Thermal correlation of the spin-½ transverse-field Ising antiferromagnet on the branched chain at T = 2

The infinite branched chain has sites A, B and C in each cell (x). With a bare letter meaning cell 0, the bonds of type 1 are the translates of A–C and A–C(−1); those of type 2 are the translates of A–B. Each site has Pauli matrices X, Y, Z, and H is the sum of XᵢXⱼ over bonds of type 1, (1/2) XᵢXⱼ over bonds of type 2 and −3 Zᵢ over sites. Bound ⟨X₁X₂⟩, where spin 1 is on A and spin 2 is on C, in any equilibrium state at temperature T = 2 that has all of H's symmetries.

Bounds are rounded outwards (lower ones down, upper ones up), unless marked "about". Gaps come from the printed numbers.

In equilibrium no local operator a can lower the free energy, which gives the energy–entropy balance ⟨a†[H,a]⟩/T ≥ ⟨a†a⟩ ln(⟨a†a⟩/⟨aa†⟩). The right side is convex, and so at least its tangent (1 + t)⟨a†a⟩ − c⟨aa†⟩ whenever c ≥ eᵗ.

Number the nearby sites 3 = C(−1), 4 = B, 5 = A(1). Then [H, X₁] = −6iY₁ and [H, Z₁] = −2iY₁X₂ − 2iY₁X₃ − iY₁X₄, and so on. Symmetry, with complex conjugation, reduces the averages needed below to m₁ = ⟨X₁X₂⟩, m₂ = ⟨Z₁Z₂⟩, m₃ = ⟨Z₂⟩, m₄ = ⟨Y₁Y₂⟩, m₅ = ⟨Z₁⟩, m₆ = ⟨X₁X₄⟩, m₇ = ⟨X₁Z₂X₅⟩ and m₈ = ⟨X₁X₂Z₅⟩. Each inequality is scaled to whole numbers.

For a lower bound:
a = X₂ − X₁Z₂ − iY₁ + iZ₁Y₂ has ⟨a†a⟩ = 4 − 4m₂, ⟨aa†⟩ = 4 + 4m₂ and ⟨a†[H,a]⟩ = 12m₁ − 4m₃ + 20m₄ + 4m₅ − 2m₆, and with t = −1, c = 3/8 gives 3 + 12m₁ + 3m₂ − 4m₃ + 20m₄ + 4m₅ − 2m₆ ≥ 0.
The positive operator (1 − Y₂Y₅)(1 + X₁X₂Z₅) gives 1 − m₄ − m₇ + m₈ ≥ 0.
The positive operator (1 − Z₅)(1 + X₁X₂) gives 1 + m₁ − m₅ − m₈ ≥ 0.
Stationarity, ⟨[H, X₁Y₂]⟩ = 0, gives 3m₁ + m₃ − 3m₄ + m₇ = 0.
Added with weights 3, 12, 12, 16, these make 33 + 96m₁ + 9m₂ + 4m₃ − 6m₆ + 4m₇ ≥ 0. As no m exceeds 1 in size, m₁ ≥ −7/12, about −0.583.

For an upper bound:
a = Z₂ has ⟨a†a⟩ = 1, ⟨aa†⟩ = 1 and ⟨a†[H,a]⟩ = −4m₁, and with t = 0, c = 1 gives −m₁ ≥ 0.
So m₁ ≤ 0.

Imposing this for every a on k connected sites, at 12 equally spaced t up to ±2.75, with stationarity and positive density matrices on k + 1 sites, is a semidefinite program. Gaps are relative to the size of a 14-site cluster's uncertified −0.20.
k | shapes of k sites | unknown averages | m₁ ≥ | m₁ ≤ | gap | time
1 | 3 | 9 | −0.816 | 0.003 | 410% | 0.2 s
2 | 2 | 35 | −0.331 | −0.110 | 111% | 0.3 s
3 | 3 | 131 | −0.254 | −0.169 | 43% | 5 s

At k = 3, the range is [−0.685, 0.685] without the balance inequalities, [−0.285, −0.156] with only the negative t, [−0.302, −0.156] with only the positive t, and [−0.268, −0.167] with four t up to ±2.25. Leaving out stationarity gives [−0.325, −0.127]. At other temperatures, with the t spaced to suit, it is [−0.125, −0.106] at T = 8, [−0.212, −0.157] at T = 4, [−0.225, −0.157] at T = 1 and [−0.189, −0.158] at T = 1/2.